The order of the levels of the tanh-regularized Coulomb potential

In the continuum in three dimensions, H = −½∇² + V(r) in atomic units, with V(r) = −tanh(0.5r)/r. A level's label starts with its number of radial nodes plus ℓ + 1. In what order do the lowest levels come, and how short a proof does each step have?

Bounds are rounded outwards (lower ones down, upper ones up), and each staircase's heights away from the curve that it bounds, sometimes with an extra margin. Gaps between levels come from the printed numbers.

At a fixed energy ε, w = √r times the radial function obeys w″ = Qw in the variable ln r, with Q = (ℓ + ½)² + 2r²(V − ε). By Sturm's theorem its zeros count the sector's levels below ε, and raising Q can only remove zeros. So a staircase above Q can prove that one level is below ε, and a staircase below Q that the next is above. The table lists consecutive levels from a validated integration, with the running number of states, not counting spin. It then gives the gap to the next level, between the middles of their intervals and relative to the lower one's binding energy, a separating ε, and the fewest steps found for the two staircases, with at most 60 each and round radii.

level | E between | states | gap | ε | steps
1s | −0.2126 and −0.2125 | 1 | 49% | −0.14 | 5 + 3
2p | −0.1077 and −0.1076 | 4 | 25% | −0.1 | 18 + 10
2s | −0.08116 and −0.08115 | 5 | 32% | −0.063 | 10 + 4
3d | −0.05481 and −0.05480 | 10 | 8.4% | −0.053 | 28 + 28
3p | −0.05019 and −0.05018 | 13 | 17% | −0.046 | 21 + 26
3s | −0.04151 and −0.04150 | 14 | 25% | −0.034 | 14 + 5
4f | −0.031232 and −0.031231 | 21 | 1.2% | – | none found
4d | −0.030860 and −0.030859 | 26 | 6.2% | – | none found
4p | −0.02894 and −0.02893 | 29 | – | – | –

Two of these pairs of staircases are written out below. On a step of height ±k², let a be k times its length in ln r. Then y = w′/w becomes k(y + k tanh a)/(k + y tanh a) for +k², and k(y − k tan a)/(k + y tan a) for −k². A finite first step starts w at y = k, and the last step adds a zero if it's entered with y < −k. A wall is an infinitely high step, which starts w at zero or ends the count. Each row gives the radius where a step ends, its height (proved in interval arithmetic), a, the new y and the zeros so far. The proof itself uses unrounded a and y.

For 2p < −0.1, Q = 2.25 + 0.2r² − 2r tanh(0.5r), and a staircase above Q must give at least one zero:
r | height | a | y | zeros
1.2 | 2.26 | – | 1.503 | 0
1.7 | 1.25 | 0.3894 | 1.280 | 0
2.1 | 0.48 | 0.1464 | 1.088 | 0
2.45 | −0.15 | 0.05970 | 0.9120 | 0
2.75 | −0.67 | 0.09455 | 0.7546 | 0
3.1 | −1.07 | 0.1239 | 0.5736 | 0
3.5 | −1.49 | 0.1481 | 0.3658 | 0
3.9 | −1.88 | 0.1484 | 0.1547 | 0
4.4 | −2.19 | 0.1785 | −0.1102 | 0
6.1 | −2.45 | 0.5113 | −1.029 | 0
6.8 | −2.07 | 0.1563 | −1.415 | 0
7.6 | −1.38 | 0.1307 | −1.865 | 0
8.5 | −0.29 | 0.06027 | −2.399 | 0
9.6 | 1.49 | 0.1486 | −3.125 | 0
11 | 4.46 | 0.2875 | −4.324 | 0
13 | 10.06 | 0.5299 | −8.231 | 0
19.5 | 39.31 | 2.542 | 6.872 | 1
∞ | wall | – | – | 1

For 2s > −0.1, Q = 0.25 + 0.2r² − 2r tanh(0.5r), and a staircase below Q must give at most one zero:
r | height | a | y | zeros
0.39 | 0.13 | – | 0.3606 | 0
0.77 | −0.2 | 0.3042 | 0.1757 | 0
1.15 | −0.68 | 0.3308 | −0.1002 | 0
1.6 | −1.37 | 0.3865 | −0.5974 | 0
2.3 | −2.46 | 0.5692 | −2.117 | 0
8.1 | −4.63 | 2.709 | −0.7722 | 1
10 | −2.82 | 0.3539 | −1.677 | 1
12.5 | 0.25 | 0.1116 | −2.586 | 1
20 | 6.49 | 1.197 | −3.002 | 1
∞ | 40.24 | – | k ≈ 6.344 | 1

For 3s < −0.034, Q = 0.25 + 0.068r² − 2r tanh(0.5r), and a staircase above Q must give at least three zeros:
r | height | a | y | zeros
0.8 | 0.3 | – | 0.5477 | 0
1.3 | −0.3 | 0.2659 | 0.3132 | 0
1.7 | −1.1 | 0.2814 | 0.009289 | 0
2.15 | −1.9 | 0.3237 | −0.4522 | 0
2.75 | −2.8 | 0.4119 | −1.341 | 0
5.5 | −4 | 1.386 | 4.648 | 1
7.3 | −8.6 | 0.8303 | 0.5266 | 1
9.5 | −10.7 | 0.8617 | −2.767 | 1
20 | −12.5 | 2.632 | −0.5502 | 2
23 | −9.7 | 0.4353 | −2.177 | 2
26 | −5.7 | 0.2927 | −3.995 | 2
31 | 3.7 | 0.3383 | −10.43 | 2
43 | 40 | 2.069 | 7.205 | 3
∞ | wall | – | – | 3

For 4f > −0.034, Q = 12.25 + 0.068r² − 2r tanh(0.5r), and a staircase below Q must give no zeros:
r | height | a | y | zeros
6.7 | 1.93 | – | 1.389 | 0
9.7 | −0.75 | 0.3204 | 0.7190 | 0
21.5 | −2.46 | 1.248 | −1.676 | 0
28 | 0.68 | 0.2178 | −2.657 | 0
∞ | 9.56 | – | k ≈ 3.092 | 0